Density-matrix conditions for a 12-site piece of the triangular lattice in the extended Hubbard model

The sites, with one orbital each, lie on a triangular grid:

   1
 2   3   4   5
       6   7   8
 9  10  11
  12

The 19 nearest-neighbour bonds are 1–2–3–4–5, 6–7–8, 9–10–11, 1–3, 3–6, 4–6, 4–7, 5–7, 5–8, 6–10, 6–11, 7–11, 9–12 and 10–12. The Hamiltonian is H = −t Σ hᵢⱼ + U Σ nᵢ↑nᵢ↓ + V Σ (nᵢ − 1)(nⱼ − 1), where hᵢⱼ = Σσ (c†ᵢσ cⱼσ + h.c.) hops along a bond. Here t = 1, U = 6 and V = 1.5 on the bonds, so energies are in units of t.

We bound E₀, the lowest energy of this finite lattice model with 12 electrons and any spin, by minimizing ⟨H⟩ under conditions that every two-electron density matrix obeys. The dual solutions are verified in interval arithmetic.

Bounds are rounded outwards (lower ones down, upper ones up, after a tiny safety margin that can shift even round values). Gaps, gains and their percentages come from the printed numbers.

The one-electron levels are −3.707, −2.223, −2.041, −1, −0.349, 0.784, 1 (three times), 1.538, 1.823 and 2.175, so 12 free electrons close a shell below a gap of 0.216. The best determinant found, which breaks spin symmetry with |n↑ − n↓| up to 0.89, gives E₀ ≤ −5.786 and a Lanczos vector of spin 0 over 853,776 determinants gives E₀ ≤ −7.229, a correlation energy of 1.443.

Averaged over spin rotations and the four permutations of the sites that preserve H, the one- and two-electron density matrices have 2967 distinct entries, which fix ⟨H⟩ and are tied by ⟨Σnᵢ⟩ = 12 and ⟨c†c(Σnᵢ − 12)⟩ = 0. Condition D asks for ⟨A†A⟩ ≥ 0 for every combination A of products cc, which gives blocks of 78 singlet and 66 triplet pairs. Alone, it lets all 66 electron pairs take the ground state of two electrons with the one-body terms divided by 11, after the products of charges are expanded. That energy is at least −1.4692 for a singlet and −1.4618 for a triplet, so E₀ ≥ 28.5 + 66×(−1.4692) = −68.4672. This puts 7.21 electrons in one orbital.

Q does the same for c†c†, and G for c†c less a constant, with 144 charge and 144 spin operators. T1 and T2 ask for ⟨A†A + AA†⟩ ≥ 0 with A made of ccc or of c†cc, in which three-electron terms cancel. Here their terms lie on at most two sites or on one of the 33 connected triples. Symmetry splits the blocks further.

conditions | largest block | seconds | E₀ ≥ | gap/correlation energy
DQ | 57 | 7.0 | −28.501 | 1474%
DG | 102 | 16 | −8.679 | 100%
DQG | 102 | 17 | −8.464 | 86%
DQG + T1 | 148 | 23 | −8.137 | 63%
DQG + T2 terms within a bond | 106 | 17 | −8.449 | 85%
DQG + T2 terms on any two sites | 286 | 25 | −8.233 | 70%
DQG + T1 + T2 | 454 | 77 | −7.802 | 40%

The optima found violate the missing conditions by these lowest eigenvalues, for A with a unit vector of coefficients over distinct products of spin orbitals.

optimum | Q (singlet, triplet) | G (charge, spin) | T1 (spin ½, 3/2) | T2 (spin ½, 3/2)
D | −4.5, −4.5 | −26, −36 | −4.2, −3.6 | −27, −28
DQ | imposed | −2.1, −1.6 | −0.50, −0.50 | −2.1, −1.6
DG | −0.061, −0.017 | imposed | −0.053, −0.024 | −0.081, −0.054
DQG | imposed | imposed | −0.057, −0.043 | −0.074, −0.057
DQG + T1 | imposed | imposed | imposed | −0.034, −0.034

A most violated T2 operator at the DQG optimum has 0.2%, 75.7% and 24.1% of its weight on one, two and three sites. Of the 0.662 that T1 and T2 gain together, T1 alone brings 49% and T2 within bonds 2%. Taking one block out of DQG lowers its unrounded bound by 20.037 for G's charge block, 0.568 for G's spin block, 0.192 for D's singlets, 0.192 for Q's singlets and 0.004 for Q's triplets, and by under 0.001 for D's triplets. Some of the uncertified optimal moments compare with the symmetry-averaged trial state's as follows.

moment | DQ | DQG | all five | trial state
⟨n₁⟩ | 1.000 | 0.996 | 0.988 | 0.966
⟨n₃⟩ | 1.000 | 0.997 | 1.005 | 1.026
⟨n₄⟩ | 1.000 | 1.021 | 1.012 | 1.012
⟨n₅⟩ | 1.000 | 1.001 | 1.011 | 1.026
⟨n₆⟩ | 1.000 | 0.968 | 0.973 | 1.008
⟨n₁↑n₁↓⟩ | 0.000 | 0.073 | 0.073 | 0.064
⟨n₃↑n₃↓⟩ | 0.000 | 0.099 | 0.124 | 0.132
⟨n₄↑n₄↓⟩ | 0.000 | 0.109 | 0.125 | 0.121
⟨n₅↑n₅↓⟩ | 0.000 | 0.083 | 0.100 | 0.106
⟨n₆↑n₆↓⟩ | 0.000 | 0.094 | 0.119 | 0.132
⟨h₁₂⟩ | 0.000 | 1.000 | 1.020 | 1.308
⟨h₁₃⟩ | 0.000 | 0.628 | 0.582 | 0.391
⟨h₃₄⟩ | 0.000 | 0.737 | 0.778 | 0.719
⟨h₃₆⟩ | 0.000 | 0.755 | 0.843 | 1.065
⟨h₄₅⟩ | 0.000 | 0.773 | 0.829 | 0.852
⟨S₁·S₂⟩ | 0.000 | −0.393 | −0.394 | −0.598
⟨S₁·S₃⟩ | 0.000 | −0.145 | −0.105 | −0.009
⟨S₃·S₄⟩ | 0.000 | −0.170 | −0.170 | −0.153
⟨S₃·S₆⟩ | 0.000 | −0.185 | −0.214 | −0.353
natural occupation 5 | 1.000 | 1.615 | 1.573 | 1.602
natural occupation 6 | 1.000 | 0.770 | 0.801 | 1.008
natural occupation 7 | 1.000 | 0.693 | 0.719 | 0.896
natural occupation 8 | 1.000 | 0.539 | 0.543 | 0.314

As the electron number N varies, the first three rungs give these lower bounds.

N | best determinant | trial spin | E₀ ≤ | DQ | DG | DQG | last gap/correlation energy
8 | −10.908 | 0 | −12.589 | −19.292 | −13.154 | −13.121 | 32%
9 | −10.931 | 1/2 | −12.922 | −22.270 | −13.666 | −13.623 | 35%
10 | −9.725 | 0 | −12.060 | −24.631 | −13.112 | −13.021 | 41%
11 | −8.208 | 1/2 | −10.050 | −26.622 | −11.423 | −11.322 | 69%
12 | −5.786 | 0 | −7.229 | −28.501 | −8.679 | −8.464 | 86%
13 | −1.517 | 1/2 | −2.809 | −21.101 | −4.937 | −4.314 | 116%
14 | 3.336 | 1 | 2.314 | −13.578 | −0.219 | 0.969 | 132%